Sturmian bounds for H₆⁵⁺ as a piece of the face-centred cubic lattice

Nuclei 1–6, each of charge 1, are fixed at (0,1,1), (1,1,0), (1,1,2), (2,1,1), (3,0,1) and (3,2,1), in units of 3/√2. An electron in ℝ³, at distances r₁, …, r₆ from them, has H = −½Δ − 1/r₁ − … − 1/r₆ in atomic units. We enclose its ground energy E.

Bounds are rounded outwards (lower ones down, upper ones up), and the ratios Mv/v up for E's lower bound and down for its upper one. Gaps and percentages of −E come from the printed bounds.

The point group C₂v makes the sites within {2,3} and {5,6} equivalent. The table gives the distances Rᵢⱼ, the potential of the other charges Zⱼ, and ⟨H⟩ (rounded up) in each nucleus's own 1s orbital. Distances, overlaps and matrices are shown rounded, but used unrounded.
site | to 1 | to 2 | to 3 | to 4 | to 5 | to 6 | Σ Zⱼ/Rᵢⱼ | 1s energy
1 | 0 | 3 | 3 | 4.24 | 6.71 | 6.71 | 1.20 | −1.69
2 | 3 | 0 | 4.24 | 3 | 5.20 | 5.20 | 1.29 | −1.78
4 | 4.24 | 3 | 3 | 0 | 3 | 3 | 1.57 | −2.05
5 | 6.71 | 5.20 | 5.20 | 3 | 0 | 4.24 | 1.10 | −1.59
Site 4 gives E ≤ −2.05, and merging all 6 units of charge gives E ≥ −18.

In the inner product of −½Δ + k²/2, k/rᵢ = Σₙ Pᵢₙ/n, where Pᵢₙ projects on the n² Sturmians of shell n about site i (hydrogen orbitals, all with exponent k). So H ≥ −k²/2 exactly when K = Σ ZᵢPᵢₙ/n is at most k (Birman–Schwinger). Past shell N, replacing 1/n by 1/(N+1) raises K and gives a lower bound on E, while replacing it by 0 gives an upper bound. As Σₙ Pᵢₙ = 1, either leaves a finite matrix.

For N = 1, K ≤ 3 + ½Σ ZᵢPᵢ₁, and that sum's nonzero eigenvalues are those of Mᵢⱼ = S(Rᵢⱼ)Zⱼ, with the overlap S(R) = (1+kR)e^(−kR). For a positive v, the top one lies between the least and greatest (Mv)ᵢ/vᵢ (Collatz–Wielandt). At k = 3.55, S(3) = 0.00028 and the rest are under 0.0005. With v = 1 the greatest ratio is 1.002. So K ≤ 3 + 1.002/2 ≤ 3.55, and E ≥ −6.30125.
For the upper bound, K ≥ Σ ZᵢPᵢ₁. At k = 1.25, S(3) = 0.112, S(4.24) = 0.031, S(5.20) = 0.011 and S(6.71) = 0.0021. Here are M, with its columns summed over equivalent sites, and a v:
M | 1 | 2,3 | 4 | 5,6 | v | Mv/v
1 | 1 | 0.223 | 0.031 | 0.004 | 1 | 1.254
2 | 0.112 | 1.031 | 0.112 | 0.023 | 1 | 1.254
4 | 0.031 | 0.223 | 1 | 0.223 | 1 | 1.254
5 | 0.002 | 0.023 | 0.112 | 1.031 | 0 | –
So K reaches 1.254 ≥ 1.25, and E ≤ −0.78125.

More shells, with k tuned, give these bounds in interval arithmetic. Only functions invariant under C₂v are needed, as the ground state is positive.
N | functions | tail 6/(N+1) | lower | upper | gap/(−E) | time
1 | 4 | 3 | −6.13 | −0.81 | 254% | 30 ms
2 | 14 | 2 | −3.57 | −1.10 | 118% | 30 ms
3 | 34 | 3/2 | −2.61 | −1.46 | 55% | 30 ms
4 | 66 | 6/5 | −2.26 | −1.75 | 24% | 40 ms
6 | 180 | 6/7 | −2.133 | −2.044 | 4.2% | 90 ms
8 | 380 | 2/3 | −2.113 | −2.080 | 1.6% | 0.2 s
12 | 1134 | 6/13 | −2.1035 | −2.0942 | 0.44% | 1.7 s
14 | 1736 | 2/5 | −2.1023 | −2.0962 | 0.29% | 6.3 s
From N = 8 to 14 the gap falls like N^−3.0. The upper bound passes site 4's −2.05 by N = 8. An uncertified Ritz calculation in 294 Gaussians gives −2.0998.

A cut only misprices the weight beyond it. Here, uncertified, are the N = 14 trial state's weights ⟨Pᵢₙ⟩ in percent, the Gaussians' ⟨1/rᵢ⟩ = −∂E/∂Zᵢ, and the same derivative of the N = 2 lower bound.
site | n=1 | 2 | 3 | 4 | 5 | 6 | 7 | n>7 | ⟨1/rᵢ⟩ | at N=2
1 | 1.6 | 4.0 | 10.8 | 20.9 | 24.8 | 18.3 | 9.4 | 10.2 | 0.286 | 1.13
2 | 5.8 | 10.6 | 21.4 | 30.3 | 21.0 | 5.1 | 1.5 | 4.3 | 0.396 | 1.20
4 | 50.5 | 28.9 | 11.3 | 5.6 | 2.1 | 0.5 | 0.4 | 0.7 | 0.896 | 1.52
5 | 1.2 | 4.1 | 14.0 | 29.0 | 29.2 | 12.6 | 3.5 | 6.4 | 0.304 | 0.994
So ⟨−½Δ⟩ ≈ −2.100 + 0.286 + 2×0.396 + 0.896 + 2×0.304 ≈ 0.48. Cutting only some sites from 8 shells to 2 drops the lower bound from −2.113 to −2.521 for {5,6} (19% of −E), −2.421 for {2,3} (15%), −2.313 for {1} (9.5%) and −2.142 for {4} (1.4%).

Taking one nucleus away, with the others fixed, releases its repulsion less the rise in E:
removed | N | new E | repulsion lost | net energy released
1 | 16 | [−1.8469, −1.8436] | [1.2005, 1.2006] | [0.9418, 0.9513]
2 | 10 | [−1.775, −1.759] | [1.2872, 1.2873] | [0.943, 0.967]
4 | 12 | [−1.606, −1.591] | [1.5690, 1.5691] | [1.057, 1.079]
5 | 10 | [−1.833, −1.819] | [1.1030, 1.1031] | [0.819, 0.840]
Losing nucleus 4 provably releases most among these.